Charge transfer with four strictly correlated electrons on 8 sites of a square lattice

A finite lattice model has four electrons, at most one per site. The sites are A (3,0), B (2,1), C (0,2), D (1,2), E (2,2), F (3,2), G (0,3), H (2,3):

        A
      B
  C D E F
  G   H

The Coulomb pair energy 100/r is rounded to w = 100, 71, 50, 45, 35, 33, 32, 28, 24 at squared distances r² = 1, 2, 4, 5, 8, 9, 10, 13, 18. For 0 ≤ x ≤ 0.9 the mean occupations are ρ = A 0.1 + x, B 0.3, C 0.4, D 1 − x, E x, F 0.7, G 0.6, H 0.9 − x. A plan is a mixture of configurations (lists of occupied sites) with these means, and V(x) is the least mean repulsion of any plan.

The pair energies are
   B  C   D   E   F   G   H
A 71 28  35  45  50  24  32
B    45  71 100  71  35  50
C       100  50  33 100  45
D           100  50  71  71
E               100  45 100
F                    32  71
G                        50

Lower bounds. For a potential u on the sites, let c be the least of repulsion minus summed u over the 70 configurations. Averaging over a plan gives V(x) ≥ c + Σ u_i ρ_i(x), a line of slope u_A + u_E − u_D − u_H. Each u below is optimal at the stated x, and a configuration that attains c is in brackets.
1. At x = 0, u = (0, 68, 93, 123, 118, 65, 68, 83) has c = 300 − 294 = 6 (ACEH) and Σuρ = 341.6 − 88x, so V ≥ 347.6 − 88x.
2. At x = 0.9, u = (0, 68, 40, 63, 97, 44, 30, 38) has c = 271 − 146 = 125 (ABCH) and Σuρ = 182.4 − 4x, so V ≥ 307.4 − 4x.
3. Lines 1 and 2 cross at x ≈ 0.48, where u = (0, 68, 64, 102, 136, 83, 58, 81) has c = 300 − 281 = 19 (ACEH) and Σuρ = 313.8 − 47x, so V ≥ 332.8 − 47x.
4. Lines 1 and 3 cross at x ≈ 0.36, where u = (0, 68, 83, 123, 136, 83, 58, 83) has c = 300 − 302 = −2 (ACEH) and Σuρ = 344.2 − 70x, so V ≥ 342.2 − 70x.
5. Lines 2 and 3 cross at x ≈ 0.59, where u = (0, 68, 64, 102, 136, 83, 54, 77) has c = 306 − 283 = 23 (ACEF) and Σuρ = 307.8 − 43x, so V ≥ 330.8 − 43x.
6. Lines 3 and 4 cross at x ≈ 0.41, where u = (0, 68, 66, 104, 136, 83, 60, 83) has c = 300 − 285 = 15 (ACEH) and Σuρ = 319.6 − 51x, so V ≥ 334.6 − 51x.

Upper bounds. At both ends, and wherever the highest line changes, a plan attains it:
x = 0: 0.4 CDFH + 0.3 BDGH + 0.2 DFGH + 0.1 ADFG costs 0.4·370 + 0.3·348 + 0.2·345 + 0.1·262 = 347.6.
Lines 1 and 4, x = 5.4/18 = 0.3: 0.3 ACEH + 0.3 BDFG + 0.2 DFGH + 0.1 ADFG + 0.1 CDFH costs 0.3·300 + 0.3·330 + 0.2·345 + 0.1·262 + 0.1·370 = 321.2.
Lines 4 and 6, x = 7.6/19 = 0.4: 0.3 ACEH + 0.2 ADFG + 0.2 BDFG + 0.1 BCFH + 0.1 DEFG + 0.1 DFGH costs 0.3·300 + 0.2·262 + 0.2·330 + 0.1·315 + 0.1·398 + 0.1·345 = 314.2.
Lines 6 and 3, x = 1.8/4 = 0.45: 0.3 ACEH + 0.25 ADFG + 0.15 BDFG + 0.15 DEFG + 0.1 BCFH + 0.05 BFGH costs 0.3·300 + 0.25·262 + 0.15·330 + 0.15·398 + 0.1·315 + 0.05·309 = 311.65.
Lines 3 and 5, x = 2/4 = 0.5: 0.3 ACEH + 0.2 ADFG + 0.2 BDFG + 0.1 AEFG + 0.1 BCFH + 0.1 DEFG costs 0.3·300 + 0.2·262 + 0.2·330 + 0.1·296 + 0.1·315 + 0.1·398 = 309.3.
Lines 5 and 2, x = 23.4/39 = 0.6: 0.3 ACEH + 0.3 BDFG + 0.2 AEFG + 0.1 ACEF + 0.1 ADFG costs 0.3·300 + 0.3·330 + 0.2·296 + 0.1·306 + 0.1·262 = 305.
x = 0.9: 0.4 ACEF + 0.3 ABEG + 0.2 AEFG + 0.1 ADFG costs 0.4·306 + 0.3·320 + 0.2·296 + 0.1·262 = 303.8.
Mixing neighbouring plans attains it in between, so V is exact throughout. Its greatest sag below its end-to-end chord is 14.05, and relative to that the largest gap was 34% with 2 lines, 7.8% with 3, 2.6% with 4 and 1.2% with 5.

At a kink two potentials are optimal, so their difference stops a combination of counts n from fluctuating:
x | slope | in every optimal plan
0.3 | −88 → −70 | 9n(EF) − 5n(CG) = 4
0.4 | −70 → −51 | 2n(G) − 17n(C) − 19n(D) = −17, and also n(CD) = 1
0.45 | −51 → −47 | n(ABEF) = 2
0.5 | −47 → −43 | n(GH) = 1
0.6 | −43 → −4 | 13n(AB) + 5n(CG) = 18
For any bias b between −43 and −4, V(x) − bx is least at x = 0.6.